The monomer–dimer gas on a three-dimensional net with coordination 5 and 7

The infinite net has sites A and B in each cell (r₁,r₂,r₃). The bonds are A–A(1,0,0), A–A(0,1,0), A–B, A–B(0,−1,0), A–B(0,0,−1), B–B(0,1,0) and their translates, where a bare letter means cell 0. Dimers cover bonds, no two sharing a site, with activity z = 1/2. Bound the pressure p = lim (ln Z)/N per site.

Bounds are rounded outwards (lower ones down, upper ones up). Gaps and percentages come from the printed numbers.

By Heilmann–Lieb the matching polynomial's roots are real, with squares x ≤ 4(7 − 1) = 24. So p is the mean of g(x) = ½ ln(1 + (1/2)x), whose derivatives alternate in sign. By Godsil, ⟨xᵏ⟩ counts closed walks of length 2k on the tree of self-avoiding paths.

From A, the paths of 1, 2, … steps number 7, 36, 174, 838, 4052, and the closed walks of 2, 4, … steps 7, 7² + 4×6 + 3×4 = 85, 7³ + 2×7×36 + 4×6² + 3×4² + 174 = 1213, then 18757 and 304543.
From B, the paths of 1, 2, … steps number 5, 26, 134, 662, 3200, and the closed walks of 2, 4, … steps 5, 5² + 3×6 + 2×4 = 51, 5³ + 2×5×26 + 3×6² + 2×4² + 134 = 659, then 9587 and 149569.
With two rings of 3 bonds per cell, the mean first departs from that on the tree of all non-reversing paths at k = 3: 942 − 6×2/2 = 936.

For k = 0, 1, …, the moments mₖ = ⟨xᵏ⟩ begin 1, 6, 68, 936, 14172, 227056, 3776228, 64490222. The means of (24 − x)xᵏ begin 18, 76, 696, 8292, 113072, 1673116.

A Gauss, Radau or Lobatto rule replaces the spectrum by a few weighted nodes with the same moments up to order K, fixing none, one or both ends of x's range as nodes. The others are the roots of a polynomial that is orthogonal under the weight which vanishes at those ends. The rule integrates a Hermite interpolant of g, whose remainder has one sign, so rules with a node at 0 give lower bounds and the others upper bounds.
K = 1: Lobatto gives (3/4) g(0) + (1/4) g(24), so p ≥ 0.320.
   Gauss gives g(6), so p ≤ 0.694.
K = 2: Radau gives (8/17) g(0) + (9/17) g(34/3), so p ≥ 0.502.
   Radau gives (81/89) g(38/9) + (8/89) g(24) ≈ 0.5165 + 0.1153, so p ≤ 0.632.
K = 3: Lobatto gives (211/522) g(0) + 0.55914 g(174/19) + (31/846) g(24) ≈ 0 + 0.4806 + 0.0470, so p ≥ 0.527.
   Gauss, from the roots of 2x² − 33x + 62, gives 0.6848 g((33 − √593)/4) + 0.3152 g((33 + √593)/4) ≈ 0.251 + 0.331, so p ≤ 0.582.
K = 4: Radau, from the roots of 124x² − 2673x + 10950, gives 0.3054 g(0) + 0.4881 g(5.500) + 0.2065 g(16.06) ≈ 0 + 0.3226 + 0.2272, so p ≥ 0.549.
   Radau, from the roots of 844x² − 12045x + 18222, gives 0.6213 g(1.720) + 0.3632 g(12.55) + 0.01553 g(24) ≈ 0.1928 + 0.3604 + 0.0199, so p ≤ 0.574.
K = 5: Lobatto, from the roots of 9111x² − 176390x + 621303, gives 0.2762 g(0) + 0.4676 g(4.629) + 0.2495 g(14.73) + 0.006653 g(24) ≈ 0 + 0.2802 + 0.2650 + 0.0085, so p ≥ 0.553.
   Gauss, from the roots of 1672x³ − 44468x² + 286671x − 261194, gives 0.5007 g(1.087) + 0.35444 g(8.402) + 0.14484 g(17.107) ≈ 0.1087 + 0.2922 + 0.1634, so p ≤ 0.565.
K = 6: Radau, from the roots of 130597x³ − 4128746x² + 36520077x − 78279944, gives 0.2258 g(0) + 0.40215 g(3.159) + 0.26521 g(10.67) + 0.10685 g(17.788) ≈ 0 + 0.1905 + 0.2448 + 0.1224, so p ≥ 0.5577.
   Radau, from the roots of 2059535x³ − 50313622x² + 289449015x − 225417136, gives 0.46351 g(0.92052) + 0.35426 g(7.3649) + 0.17938 g(16.144) + 0.002845 g(24) ≈ 0.08775 + 0.27346 + 0.19778 + 0.00365, so p ≤ 0.5627.

Gaps are relative to the last row's midpoint, p ≈ 0.560, and K = 9 is skipped.
K | p ≥ | p ≤ | gap/p
6 | 0.5577 | 0.5627 | 0.89%
7 | 0.5585 | 0.5609 | 0.43%
8 | 0.5593 | 0.5605 | 0.21%
10 | 0.55973 | 0.56000 | 0.048%
These rules and 10 exact moments took 1 s. The Mayer series begins 3/2 − 17/4 + 39/2 − 3543/32 ≈ −93.97, with growing terms. At K = 8, knowing only x ≤ 48 gives p ≤ 0.5607, and having no ceiling p ≤ 0.5609, which multiply the gap by 1.2 and 1.3.

The covered share of the sites is ρ = ⟨zx/(1 + zx)⟩. Its derivatives in x alternate too, and the rules without the top node are Padé approximants. These are the first few.
ρ ≤ 6z/(1 + 6z) = 0.7500
ρ ≥ 18z/(3 + 34z) = 0.4500
ρ ≤ (12z + 62z²)/(2 + 33z + 62z²) ≤ 0.6324
ρ ≥ (744z + 7606z²)/(124 + 2673z + 10950z²) ≥ 0.5415
ρ ≤ (10032z + 153112z² + 261194z³)/(1672 + 44468z + 286671z² + 261194z³) ≤ 0.5923
K = 10 gives 0.5743 ≤ ρ ≤ 0.5761. The Bethe approximation, which ignores rings, gives p ≈ 0.56093, and that lies 0.17% of p above the upper bound.